Heat-bath dynamics of the Blume–Capel chain

Each site of an infinite chain has a spin +, 0 or −. A configuration's weight has a factor 2 for each bond ++ or −−, 1/2 for each bond +− or −+, 2 for each spin 0 and 2 for each spin +. At rate 1 each site is redrawn given all the others. Bound the generator's gap Δ in equilibrium.

All bounds are rounded outwards (lower ones down, upper ones up). The percentage width comes from the printed bounds, as does the percentage after “at least”, which is rounded down.

Minus the generator is H = Σhᵢ, with projectors hᵢ = 1 − (conditional average over site i). In each context, with a dot for that site, the odds of +:0:− are
32:8:1 in +·+
8:4:1 in +·0 0·+
2:2:1 in +·− 0·0 −·+
1:2:2 in 0·− −·0
1:4:8 in −·−

Path coupling gives Δ ≥ κ if a one-site difference between two copies always heals faster, by κ, than it spreads. The difference heals at rate 1, and spreads at the total variation by which it shifts a neighbour's law. When the site beyond is +, 0, −, that is:
difference | either side | worst total
+/0 | 88/533, 14/65, 1/5 | 28/65
+/− | 78/205, 27/65, 27/65 | 54/65
0/− | 14/65, 1/5, 14/65 | 28/65
So κ = 1 − 54/65 = 11/65.

On 2 free sites (in parentheses) between fixed ones, the slowest blocks of H are
0(++,+0,+−,0+,00,0−,−+,−0,−−)− (and 1 more with this spectrum): [[64,−26,−13,−20,0,0,−5,0,0], [−26,78,−13,0,−26,0,0,−13,0], [−26,−26,104,0,0,−26,0,0,−26], [−40,0,0,97,−26,−26,−5,0,0], [0,−26,0,−13,78,−26,0,−13,0], [0,0,−13,−13,−26,78,0,0,−26], [−40,0,0,−20,0,0,120,−20,−40], [0,−26,0,0,−26,0,−5,97,−40], [0,0,−13,0,0,−26,−5,−20,64]]/65, characteristic polynomial x(x − 2)⁴(325x² − 545x + 214)(325x² − 755x + 424), eigenvalues 0, 0.627, 0.950, 1.05, 1.37, …

A short certificate, checked exactly, is M = {h₁,h₂} + ΣᵢΣ_P aᵢ(P) Pᵢ ≥ 0, where h = ΣP, with one projector P for each context:
context | a₁, a₂ | 1 − Σa
+·+, 0·0, 0·−, −·0, −·− | 0.35, 0.34 | 0.31
+·0 | 0.28, 0.41 | 0.31
+·− | 0.2, 0.49 | 0.31
0·+ | 0.4, 0.29 | 0.31
−·+ | 0.5, 0.19 | 0.31
The anticommutators have total weight 1 at distance 1, as in H², and farther terms commute and have products ≥ 0. So the translates of M add up to at most H² − 0.31H, and Δ ≥ 0.31.

The transfer matrix on +, 0, − is [[8,4,1], [4,4,2], [2,4,4]]/2. From (x − 2)(2x² − 12x + 3) = 0 its top eigenvalue is (6 + √30)/2, with left vector (1, 0.7078, 0.3231) and right (1, 0.7078, 0.6461). Unrounded, these give P(++) = 0.408, P(+0) = 0.144, P(+−) = 0.0329, P(0+) = 0.144, P(00) = 0.102, P(0−) = 0.0466, P(−+) = 0.0329, P(−0) = 0.0466, P(−−) = 0.0425, which add up to 1 before rounding.

Upper bounds. A test function Σₓe^(ikx)uₓ gives Δ ≤ f/S, its Dirichlet form over its variance, per site. Below, [w] is 1 where the string w occurs and 0 elsewhere. For u = spin at k = 0, f sums probability × rate × |change|² over one direction of each move that contributes: +(0→+)+ 0.07104 × 32/41 × 1; +(0→+)0 0.05028 × 8/13 × 1; +(0→+)− 0.02295 × 2/5 × 1; +(−→+)+ 0.008881 × 32/41 × 4; +(−→+)0 0.01257 × 8/13 × 4; +(−→+)− 0.01148 × 2/5 × 4; +(−→0)+ 0.008881 × 8/41 × 1; +(−→0)0 0.01257 × 4/13 × 1; +(−→0)− 0.01148 × 2/5 × 1; 0(0→+)+ 0.05028 × 8/13 × 1; 0(0→+)0 0.03559 × 2/5 × 1; 0(0→+)− 0.01624 × 1/5 × 1; 0(−→+)+ 0.01257 × 8/13 × 4; 0(−→+)0 0.01779 × 2/5 × 4; 0(−→+)− 0.01624 × 1/5 × 4; 0(−→0)+ 0.01257 × 4/13 × 1; 0(−→0)0 0.01779 × 2/5 × 1; 0(−→0)− 0.01624 × 2/5 × 1; −(0→+)+ 0.02295 × 2/5 × 1; −(0→+)0 0.01624 × 1/5 × 1; −(0→+)− 0.007415 × 1/13 × 1; −(−→+)+ 0.01148 × 2/5 × 4; −(−→+)0 0.01624 × 1/5 × 4; −(−→+)− 0.01483 × 1/13 × 4; −(−→0)+ 0.01148 × 2/5 × 1; −(−→0)0 0.01624 × 2/5 × 1; −(−→0)− 0.01483 × 4/13 × 1. S is the Fourier sum of the covariances at all distances, and both come from unrounded values. The best few distinct bounds from each length of string, with k the best multiple of π/2 or π/3 for each u:
u | mean | covariance at distance 0, 1, … | k | S | f | Δ ≤
spin | 0.463 | 0.493, 0.170, 0.0592 | 0 | 1.015 | 0.3857 | 0.380
[+] | 0.585 | 0.243, 0.0656, 0.0220 | 0 | 0.441 | 0.203 | 0.461
[−] | 0.122 | 0.107, 0.0276, 0.00919 | 0 | 0.1906 | 0.08967 | 0.471
[+] − [0] | 0.292 | 0.793, 0.136, 0.0410 | 0 | 1.19 | 0.718 | 0.604
[++] | 0.408 | 0.241, 0.118, 0.0319 | 0 | 0.5739 | 0.3544 | 0.618
[−−] | 0.0425 | 0.0407, 0.0130, 0.00336 | 0 | 0.07691 | 0.06067 | 0.789
[+++] | 0.284 | 0.203, 0.117, 0.0573 | 0 | 0.5996 | 0.4570 | 0.763
[−−−] | 0.0148 | 0.0146, 0.00495, 0.00158 | 0 | 0.0289 | 0.0322 | 1.12
Optimizing u on 2, 3, 4, 5 sites (6, 18, 54, 162 parameters, 0.2 s) gives Δ ≤ 0.3760, 0.3742, 0.3738, 0.3737 at k = 0.

Lower bounds. Let εₘ be the least nonzero level of m consecutive terms with the worst fixed boundary. Terms more than 1 apart commute, so their products are ≥ 0, and ‖h‖ ≤ 1. Squaring the block and adding its translates, as Knabe did, then gives Δ ≥ (mεₘ − 1)/(m − 1). Gosset and Mozgunov's weights j(m + 1 − j) on the terms give (35/32)(ε₅ − 1/7) at m = 5. More flexibly, a semidefinite program makes Σᵢⱼhᵢhⱼ/(m − |i − j|) − γΣhᵢ/m + Y⊗1 − 1⊗Y ≥ 0 on the block, where Y acts on the excited states of m − 1 terms, within each class of strings that they connect. Over all translates Y cancels and only distant products are missing, so H² ≥ γH and Δ ≥ γ.
m | largest matrix | εₘ ≥ | that boundary | Knabe | Gosset–Mozgunov | unknowns in Y | γ | seconds
2 | 9 | 0.6273 | 0…− | 0.2546 | 0.2546 | 27 | 0.318 | 0.05
3 | 27 | 0.4921 | −…− | 0.238 | 0.266 | 324 | 0.358 | 0.2
4 | 81 | 0.4351 | −…− | 0.2468 | 0.279 | 3159 | 0.3704 | 8
5 | 243 | 0.4100 | −…− | 21/80 | 0.292 | – | not run | 0.3

What mattered at m = 3. Each version of that inequality is limited by a worst block state (uncertified), whose products at distance 0, 1, … add up to about the best γ, in units of its energy. With Y = 0 it has 25, 50, 25% of its energy on successive terms, whereas Y forces equal shares.
version | % of its energy in the leading contexts | products by distance | γ
Y = 0 | −·−: 19, 0·−: 18, −·0: 18, +·−: 13, the rest: 32 | 1.000, −0.762, 0.001 | 0.239
no products beyond distance 1 | 0·0: 16, 0·−: 12, −·0: 12, +·0: 12, the rest: 48 | 1.000, −0.669 | 0.331
full | 0·0: 15, +·0: 14, 0·+: 14, +·+: 12, the rest: 45 | 1.000, −0.650, 0.009 | 0.358

So 0.3704 ≤ Δ ≤ 0.3737, a width of 0.88% of the upper bound. The level ε₅ exceeds Δ by at least 9.7%.